Chiral two-photon Rabi model with a Kerr term and a cross-Kerr term: lowest level of a sector

A doublet (σz = ±1, σ₊ = σ₋† = |↑⟩⟨↓|) couples to untruncated oscillators a and b. In units of a's quantum,
H = a†a + 0.75b†b + 0.5σz + 0.05a†²a² + 0.05a†a b†b + 0.1(a²σ₊ + a†²σ₋) + 0.1(b†²σ₊ + b²σ₋).
Enclose the lowest energy E among the states that H connects to |0,0,↑⟩ (no quanta in a, none in b).

Bounds are rounded outwards (lower ones down, upper ones up). Gaps, misses and percentage errors come from the printed numbers.

b²σ₋ annihilates |0,0,↑⟩, and a†²σ₋ and b†²σ₊ alternately generate |0,0,↑⟩, |2,0,↓⟩, |2,2,↑⟩, |4,2,↓⟩, |4,4,↑⟩, …. In this chain d(n) = ⟨n|H|n⟩ and β(n) = ⟨n−1|H|n⟩², counting sites from 0.
|2j,2j,↑⟩: d(2j) = 2j + 0.75(2j) + 0.5 + 0.05(2j)(2j−1) + 0.05(2j)² = 0.4j² + 3.4j + 0.5, β(2j) = 0.01(2j)(2j−1).
|2j+2,2j,↓⟩: d(2j+1) = (2j+2) + 0.75(2j) − 0.5 + 0.05(2j+2)(2j+1) + 0.05(2j+2)(2j) = 0.4j² + 4j + 1.6, β(2j+1) = 0.01(2j+2)(2j+1).
Thus d = 0.5, 1.6, 4.3, 6, 8.9, 11.2, 14.3, 17.2, … and β = 0, 0.02, 0.02, 0.12, 0.12, 0.3, 0.3, 0.56, ….

For any weight q > 0, a link can lower the energy by at most qψ(n)² + (β/q)ψ(n−1)², by a completed square. So H ≥ diag R, with R(n) = d(n) − q(n) − β(n+1)/q(n+1) and q(0) = 0. The weights q(2j) = 0.5(2j) and q(2j+1) = 0.5(2j+2) give
R(2j) = 0.4j² + 3.4j + 0.5 − 0.5(2j) − 0.02(2j+1) = 0.4j² + 2.36j + 0.48,
R(2j+1) = 0.4j² + 4j + 1.6 − 0.5(2j+2) − 0.02(2j+1) = 0.4j² + 2.96j + 0.58.
So R = 0.48, 0.58, 3.24, 3.94, 6.8, … and E ≥ R(0) = 0.48.

Now keep sites 0 to 3 exact. Beyond site 3, R(n) ≥ R(4) = 6.8 ≥ x = 0.4819, so there the pivots of H − x, eliminated inwards by p(n) = d(n) − x − β(n+1)/p(n+1), are at least q(n). From q(4) = 2, rounding down:
p(3): 5.5181 − 0.12/2 → 5.4581
p(2): 3.8181 − 0.12/5.4581 → 3.7961
p(1): 1.1181 − 0.02/3.7961 → 1.1128
p(0): 0.0181 − 0.02/1.1128 → 0.0001
All are positive, so E ≥ 0.4819. The state ψ = (50, −6) has Σψ² = 2536 and Σdψ² = 1250 + 57.6 = 1307.6, and the links subtract 2(300√0.02) ≥ 84.85, so ⟨H⟩ ≤ (1307.6 − 84.85)/2536 ≤ 0.4822.

The coupling lowers the level by S = d(0) − E ≈ 0.0180. Each row is a separate certificate, whose pivots keep more digits than the worked ones.
last site kept | lower (pivots) | upper (chain cut there) | gap/S | time
1 | 0.48178 | 0.48211 | 0.018 | 2 ms
2 | 0.4820249 | 0.4820263 | 7.8e-5 | 3 ms
3 | 0.4820257918 | 0.4820257972 | 3.0e-7 | 4 ms

The bound 0.48 misses by 11% of S, of which 81% is ⟨R⟩ − R(0) and 19% the dropped squares. Uncertified, ⟨a†a⟩ ≈ 0.0318, ⟨b†b⟩ ≈ 4.43e-5 and ⟨σz⟩ ≈ 0.968.

Second-order perturbation theory about site 0 gives 0.5 − 0.02/1.1 ≈ 0.4818182, which is too low by 1.2% of S. Fourth order adds (0.02/1.1²)(0.02/1.1 − 0.02/3.8) ≈ 0.0002135, and the sum, 0.4820317, is too high by 0.033% of S.

With the couplings scaled by λ, new round weights, and the miss and S taken from each row's upper bound:
λ | bound from the least R | E | its miss/S
0.25 | 0.498750 | [0.498864, 0.498865] | 10%
0.5 | 0.495000 | [0.495467, 0.495468] | 10%
1.5 | 0.45500 | [0.46010, 0.46011] | 13%
2 | 0.4200 | [0.4303, 0.4304] | 15%
3 | 0.34375 | [0.35022, 0.35023] | 4.3%